Choosing N-representability conditions beyond P, Q and G: 9 electrons in 8 orbitals of CoO²⁺ at 2.80 Å

CoO²⁺, with its nuclei 2.80 Å apart along z. We keep 9 electrons in 8 localized ROHF/def2-TZVP orbitals of the quartet, and freeze the other 24. Filled in the mean field: 1 = dyz(Co), 2 = dxz(Co), 3 = dx²−y²(Co). Half filled: 4 = px(O), 5 = py(O), 6 = dxy(Co). Empty: 7 = s(Co), 8 = dz²(Co).

H = Σ h_pq E_pq + ½ Σ (pq|rs)(E_pq E_rs − δ_qr E_ps), where E_pq = a_p†a_q + b_p†b_q, and a and b annihilate up and down electrons. Our bounds are for this finite model, defined by these rounded integrals, with h_pq = h_qp, (pq|rs) = (qp|rs) = (rs|pq) and all others zero. All energies are in millihartree.
h11 = −7128, h22 = −7128, h33 = −7096, h44 = −3145, h55 = −3145, h66 = −7131, h77 = −3459, h88 = −6907, h15 = 32, h24 = 32, h78 = 307
(11|11) = 986, (11|22) = 910, (11|33) = 905, (11|44) = 188, (11|55) = 188, (11|66) = 911, (11|77) = 368, (11|88) = 895, (22|22) = 986, (22|33) = 905, (22|44) = 188, (22|55) = 188, (22|66) = 911, (22|77) = 368, (22|88) = 895, (33|33) = 976, (33|44) = 185, (33|55) = 185, (33|66) = 941, (33|77) = 368, (33|88) = 858, (44|44) = 846, (44|55) = 761, (44|66) = 185, (44|77) = 195, (44|88) = 197, (55|55) = 846, (55|66) = 185, (55|77) = 195, (55|88) = 197, (66|66) = 990, (66|77) = 369, (66|88) = 864, (77|77) = 280, (77|88) = 363, (88|88) = 907
(12|12) = 38, (13|13) = 38, (16|16) = 38, (17|17) = 6, (18|18) = 25, (23|23) = 38, (26|26) = 38, (27|27) = 6, (28|28) = 25, (36|36) = 21, (37|37) = 7, (38|38) = 42, (45|45) = 43, (47|47) = 2, (48|48) = 1, (57|57) = 2, (58|58) = 1, (67|67) = 7, (68|68) = 42, (78|78) = 11
(11|15) = −7, (11|24) = −6, (11|37) = −2, (11|38) = 19, (11|78) = −50, (22|15) = −6, (22|24) = −7, (22|37) = 2, (22|38) = −19, (22|78) = −50, (33|15) = −6, (33|24) = −6, (33|78) = −49, (44|15) = 2, (44|24) = 2, (44|78) = 15, (55|15) = 2, (55|24) = 2, (55|78) = 15, (66|15) = −6, (66|24) = −6, (66|78) = −49, (77|15) = −1, (77|24) = −1, (77|78) = −10, (88|15) = −6, (88|24) = −6, (88|78) = −49
(12|67) = 2, (12|68) = −20, (13|18) = −9, (13|26) = −17, (15|78) = 1, (16|23) = 17, (16|28) = 9, (17|18) = −1, (18|26) = 9, (23|28) = 9, (24|78) = 1, (27|28) = −1, (37|38) = −4, (47|48) = 1, (57|58) = 1, (67|68) = −4

How cheaply can we bound the energy E of the lowest quartet to within 1.5? The variational 2-RDM (two-electron reduced density matrix) lower bound, or bootstrap, is a semidefinite program. Its unknowns are the one- and two-body moments (expectation values), and it minimizes ⟨H⟩ under conditions that the true state meets. The moments that it finds, the minimizer, need not be those of any state. They can be taken real, and averaged over spin rotations and the changes of orbitals' signs that leave H unchanged. For an open shell, averaging over rotations makes the program smaller but the bound weaker. We start with the sum rules ⟨N⟩ = 9, ⟨E_pq N⟩ = 9⟨E_pq⟩ and ⟨S²⟩ = 15/4, and with ⟨O†O⟩ ≥ 0 for every O that removes two electrons (the P condition), adds two (Q) or moves one (G). At each step we try further conditions, going on to larger ones, up to a limit, if none gains much. We shortlist them by their results, and from that list keep the cheapest that meets the target, or else the cheapest that gains at least two thirds as much as the best.

For orbital 1, say, α1 = a1†a1, β1 = b1†b1, α1′ = 1 − α1, n1 = E11, m1 = 2 − n1, q1 = n1 − 1, S1 is its spin, and s1 projects on single occupation. A configuration lists the number of electrons in each orbital. The upper bound comes from a trial state, here an equal mixture of the two degenerate lowest quartet eigenvectors, at −33866.15. Its main configurations, with their weights rounded down, are 21211101 31.6%, 12211101 31.6%, 21111201 17.4%, 12111201 17.4%, 21111102 0.37%, 12111102 0.37%. Numbers are computed in floating point unless they are called proved. Proved bounds are rounded outwards. Unproved energies and gains can be off by 1 in their last digit, as we round them so that they add up. Working uses the printed numbers, an expectation value given without working uses the unrounded moments, and a 0 may be a small number rounded.

Step 1. P, Q and G give −33899.87, which leaves a gap of 33.72. We show a few of the moments, rounded, in units of 10⁻³. We mostly pick ones that differ a lot from the trial state's, or that a test below depends on.
moment | meaning | trial state | minimizer
q4 | excess electrons in px(O) | 0 | −36
q8 | excess electrons in dz²(Co) | −2 | 370
q4q5 | excess electrons in px(O) times excess electrons in py(O) | 0 | −33
S1·S5 | spin correlation of dyz(Co) and py(O) | −87 | −393
S2·S4 | spin correlation of dxz(Co) and px(O) | −87 | −393
S4·S8 | spin correlation of px(O) and dz²(Co) | −154 | 146
E31E62 | electrons from dyz(Co) to dx²−y²(Co) and from dxz(Co) to dxy(Co) | 0 | 179
Against the trial state, the minimizer changes the terms of H that move no electrons by −7.8. Among the others, it saves most on moving two electrons from dyz(Co) and dxz(Co) to dx²−y²(Co) and dxy(Co) (−12.2), then an electron from dx²−y²(Co) to dz²(Co) (−8.9), then two electrons from dyz(Co) and dxy(Co) to dxz(Co) and dz²(Co) (−8.2).

Erdahl's T1 condition is ⟨O†O + OO†⟩ ≥ 0 for any sum O of products of three annihilators. The three-body terms cancel. T2 is like T1, but for products of a creator followed by two annihilators. The negative eigenvalues of the whole T1 matrix, over spin orbitals, add up to −759 in those units, with most weight on products of the orbitals 158 (11%), 248 (11%), 145 (8%) and 245 (8%). Those of T2 add up to −7655, led by 6†15 (2%), 6†24 (2%), 4†45 (2%) and 5†45 (2%).

To find the numbered tests, we scan thousands of simple inequalities at the minimizer, and pick a few that it breaks, favouring short ones with a large estimated gain.

(1) X = −q4 − q5, or 2 less the electrons in px(O) and py(O), takes integer values, so X² ≥ X.
⟨X⟩ = ⟨−q4 − q5⟩ = −(−36) − (−36) = 72
⟨X²⟩ = ⟨2 − s4 − s5 + 2 q4q5⟩ = 2000 − 964 − 964 + 2(−33) = 6
⟨½X(X − 1)⟩ = ½(6) − ½(72) = −33, which is impossible. The trial state gives 0.

Braces limit O to some orbitals. Three sets in braces give the orbitals for each of O's three factors. We can ask that a few orbitals have a positive reduced density matrix, with only the electron numbers and spins that the other orbitals can complete. Its higher moments are new unknowns, shared with any other condition on those orbitals.
A condition's cost is its number of Lagrange multipliers: one for an equation or inequality, and r(r + 1)/2 for each spin block with r rows, which makes 6304 for P, Q and G. Its least eigenvalue is that of its matrix at the current minimizer, in the moments' units, with a row for each distinct product of operators. Its gain is the rise in the bound when we add it and solve again. A density matrix has a row for each allowed state. Higher moments are chosen to make the least eigenvalue as large as possible, even where kept conditions share them.
To search for good orbitals for a type of condition, we estimate the gains of many choices, solve with up to three of the most promising, and list the best. Other candidates may just take the orbitals of a numbered test. In all we solve with 9 conditions, and list 6.
condition | cost | least eigenvalue | gain
density matrix of {4,5} | 15 | −4.1 | 3.11
T1 on {4,5}{4,5}{1,2,5} | 58 | −35 | 0.08
density matrix of {2,4,8} | 104 | −6.1 | 0.05
density matrices of {1,5,8}, {2,4,5}, {2,4,8} and {3,4,8} | 416 | −6.1 | 3.30
T2 on {2,4,8} | 423 | −58 | 0.01
T2 on {1,2,8}†{1,3,6}{2,3,6} | 1074 | −56 | 7.82
We keep T2 on {1,2,8}†{1,3,6}{2,3,6}, and the gap falls to 25.90.

Step 2.
moment | meaning | trial state | minimizer
q5 | excess electrons in py(O) | 0 | −35
m2q4 | holes in dxz(Co) times excess electrons in px(O) | 0 | 62
q4q5 | excess electrons in px(O) times excess electrons in py(O) | 0 | −32
S1·S5 | spin correlation of dyz(Co) and py(O) | −87 | −389
S2·S4 | spin correlation of dxz(Co) and px(O) | −87 | −389

The negative eigenvalues of T1 add up to −1037, led by 145 (15%), 245 (15%), 158 (11%) and 248 (11%). Those of T2 add up to −8831, led by 4†15 (2%), 5†24 (2%), 4†45 (2%) and 5†45 (2%).

(2) X = α4 + β4 + α5 + β5 − β2′ − 1 takes integer values, so X(X − 1) ≥ 0.
⟨½X(X − 1)⟩ = ⟨1 + 2 β2′ − α4 − β4 − α5 − β5 − β2′α4 − β2′β4 − β2′α5 − β2′β5 + α4β4 + α4α5 + β4α5 + α4β5 + β4β5 + α5β5⟩ = 1000 + 2(291) − 483 − 483 − 483 − 483 − 31 − 290 − 126 − 114 + 0 + 300 + 150 + 150 + 300 + 0 = −11, which is impossible. The trial state gives 0.

(3) X = −q4 − 2 q5 takes integer values, so X² ≥ X.
⟨X⟩ = ⟨−q4 − 2 q5⟩ = −(−35) − 2(−35) = 105
⟨X²⟩ = ⟨5 − s4 − 4 s5 + 4 q4q5⟩ = 5000 − 965 − 4(965) + 4(−32) = 47
⟨½X(X − 1)⟩ = ½(47) − ½(105) = −29, which is impossible. The trial state gives 0.1.

We solve with 23 conditions, and list 12. From a long list like this one we also drop some at random, but never the best of all.
condition | cost | least eigenvalue | gain
(3) alone | 1 | – | 2.05
(2) alone | 1 | – | 0.68
(3) for every choice of orbitals | 56 | – | 2.80
density matrices of {1,4,5}, {2,4,5} and {2,4,8} | 312 | −9.6 | 3.02
T2 on {3,4,6,8}†{1,2}{4,5} | 664 | −111 | 0.33
density matrix of {1,2,3,6} | 878 | −1.4 | 2.55
T1 on {2,4,5}{4,5,8}{1,4,5,6} | 1039 | −80 | 0.15
T2 on {1,2,4,5} | 2380 | −140 | 0.10
T1 on {2,4,6}{1,3,4,5}{1,4,5,8} | 2431 | −82 | 0.16
T1 on {4,5,8}{1,3,4,5}{2,3,4,6} | 2656 | −80 | 0.15
T1 on {1,2,4,5,6,8} | 2695 | −81 | 0.15
all of T1 | 15792 | −82 | 0.17
We keep (3) alone, and the gap falls to 23.85.

Step 3.
moment | meaning | trial state | minimizer
q8 | excess electrons in dz²(Co) | −2 | 313
S4·S8 | spin correlation of px(O) and dz²(Co) | −154 | 155
S5·S8 | spin correlation of py(O) and dz²(Co) | −154 | 161
E83 | an electron from dx²−y²(Co) to dz²(Co) | 0 | 2
E21E86 | electrons from dyz(Co) to dxz(Co) and from dxy(Co) to dz²(Co) | −26 | 175

The negative eigenvalues of T2 add up to −7939, led by 4†45 (2%), 4†35 (2%), 1†58 (2%) and 8†24 (2%).

(4) While dz²(Co) holds one electron, the other orbitals have spin 1 or 2, to make 3/2 in all. Then S8·S = ½(S² + S8² − (S − S8)²) is 5/4 or −¾. So S8·S ≤ (5/4) s8.
⟨S8·S⟩ = ⟨¾ s8 + S1·S8 + S2·S8 + S3·S8 + S4·S8 + S5·S8 + S6·S8 + S7·S8⟩ = ¾(671) + 74 + 73 + 57 + 155 + 161 + 54 + (−6) ≈ 1071
⟨(5/4) s8 − S8·S⟩ = (5/4)(671) − 1071 ≈ −232, which is impossible. The trial state gives 308. Mixing in 232/540 ≈ 43% of the trial state would repair it, so alone it can close at most that much of the gap.

We solve with 7 conditions, and list 6.
condition | cost | least eigenvalue | gain
(4) alone | 1 | – | 0.28
(4) for every choice of orbitals | 8 | – | 0.28
density matrices of {1,4,5}, {2,4,5} and {2,4,8} | 312 | −5.7 | 0.97
density matrix of {1,2,3,6} | 878 | −1.5 | 2.78
density matrices of {1,2,3,6} and {1,2,3,8} | 1756 | −1.5 | 4.23
T2 on {1,2,3,6,7,8} | 27531 | −102 | 14.62
We keep T2 on {1,2,3,6,7,8}, and the gap falls to 9.23.

Step 4. The unit is now 10⁻⁴.
moment | meaning | trial state | minimizer
q4q8 | excess electrons in px(O) times excess electrons in dz²(Co) | 0 | 457
S4·S8 | spin correlation of px(O) and dz²(Co) | −1535 | 1583
S5·S8 | spin correlation of py(O) and dz²(Co) | −1535 | 1754
E84² | a pair from px(O) to dz²(Co) | 0 | −4
E31E62 | electrons from dyz(Co) to dx²−y²(Co) and from dxz(Co) to dxy(Co) | 0 | 863
Against the trial state, the minimizer changes the terms of H that move no electrons by +0.9. Among the others, it saves most on moving two electrons from dyz(Co) and dxz(Co) to dx²−y²(Co) and dxy(Co) (−5.9), then two electrons from dxz(Co) and dxy(Co) to dyz(Co) and dz²(Co) (−5.3), then two electrons from dyz(Co) and dxy(Co) to dxz(Co) and dz²(Co) (−5.2).

The negative eigenvalues of T1 add up to −9614, led by 358 (9%), 158 (9%), 355 (8%) and 144 (6%). Those of T2 add up to −67901, led by 3†58 (2%), 5†45 (2%), 8†35 (2%) and 1†58 (2%).

(5) An orbital that is empty or doubly occupied acts as a spin ½ (Anderson's pseudospin), which adding a pair flips. W = ¼[(n4 − 1)(n8 − 1) − (E48² + E84²)] is a product of the pseudospins of px(O) and dz²(Co). It is ¼ or −¾ if neither is singly occupied, and otherwise 0. So W ≤ ¼(1 − s4).
⟨¼(1 − s4) − W⟩ = ⟨¼ − ¼ s4 − ¼ q4q8 + ½ E84²⟩ = 2500 − ¼(9797) − ¼(457) + ½(−4) = −65.5, which is impossible. The trial state gives 0.3.

We solve with 7 conditions, and list 6.
condition | cost | least eigenvalue | gain
(5) alone | 1 | – | 0.03
density matrix of {4,8} | 15 | −48 | 0.08
density matrix of {1,4,5,8} | 878 | −25 | 1.17
density matrices of {1,2,3,6} and {1,2,3,8} | 1756 | −2.9 | 0.38
all of T1 | 15792 | −701 | 0.73
T2 on {1,2,4,5,7,8} | 27531 | −1482 | 0.60
We keep the density matrix of {1,4,5,8}, and the gap falls to 8.06.

Step 5.
moment | meaning | trial state | minimizer
s6 | dxy(Co) singly occupied | 6478 | 6848
q5q6 | excess electrons in py(O) times excess electrons in dxy(Co) | 0 | 90
S4·S8 | spin correlation of px(O) and dz²(Co) | −1535 | 1948
S5·S8 | spin correlation of py(O) and dz²(Co) | −1535 | 1948
E31E62 | electrons from dyz(Co) to dx²−y²(Co) and from dxz(Co) to dxy(Co) | 0 | 873

The negative eigenvalues of T1 add up to −9775, led by 255 (10%), 568 (9%), 468 (8%) and 348 (7%). Those of T2 add up to −78565, led by 8†35 (2%), 3†58 (2%), 3†48 (2%) and 8†46 (2%).

(6) X = q6 − q4 − q5 takes integer values, so X² ≥ X.
⟨X⟩ = ⟨q6 − q4 − q5⟩ = 3151 − (−2) − (−6) = 3159
⟨X²⟩ = ⟨3 − s4 − s5 − s6 + 2 q4q5 − 2 q4q6 − 2 q5q6⟩ = 30000 − 9996 − 9993 − 6848 + 2(−1) − 2(−10) − 2(90) = 3001
⟨½X(X − 1)⟩ = ½(3001) − ½(3159) = −79, which is impossible. The trial state gives 0.9.

We solve with 6 conditions, and list 5.
condition | cost | least eigenvalue | gain
(6) alone | 1 | – | 0.05
(6) for every choice of orbitals | 168 | – | 0.05
density matrix of {2,4,6,8} | 878 | −30 | 0.18
all of T1 | 15792 | −752 | 0.23
T2 on {2,3,4,5,6,8} | 27531 | −2129 | 0.44
We keep T2 on {2,3,4,5,6,8}, and the gap falls to 7.62.

In one more step we solve with 5 conditions, but the one that we would keep narrows the gap by only 1%. We stop without it.

T2′ extends T2 by letting each of its two squares add its own single annihilators, on any of the same orbitals, to O.
These five additions cost 57015, and fall short of the target. Leaving out each addition in turn would lose 0.00, 0.00, 14.60, 1.30 and 0.44. For comparison, P, Q and G would leave 33.60 with all of T1 at a cost of 15792, or 9.86 with all of T2′ at a cost of 164856.

For the member of the multiplet with Sz = S, which S₊ annihilates, instead of the average over rotations, P, Q and G alone would cost 18200 and leave an energy gap of 29.34.

For the conditions that we kept, the Lagrange multipliers write H as a constant plus terms with nonnegative expectation values (a sum-of-squares certificate, too long to print). Rounding them and the trial state, checking in exact arithmetic and rounding the result outwards proves −33873.77 ≤ E ≤ −33866.14.
Evaluating the certificate in the trial state shows where the remaining gap is, rounded so as to add up: 0.08 in P, 0.09 in Q, 0.10 in G, 6.77 in T2 on {1,2,3,6,7,8}, 0.23 in the density matrix of {1,4,5,8} and 0.35 in T2 on {2,3,4,5,6,8}. The other conditions have under 0.01 each.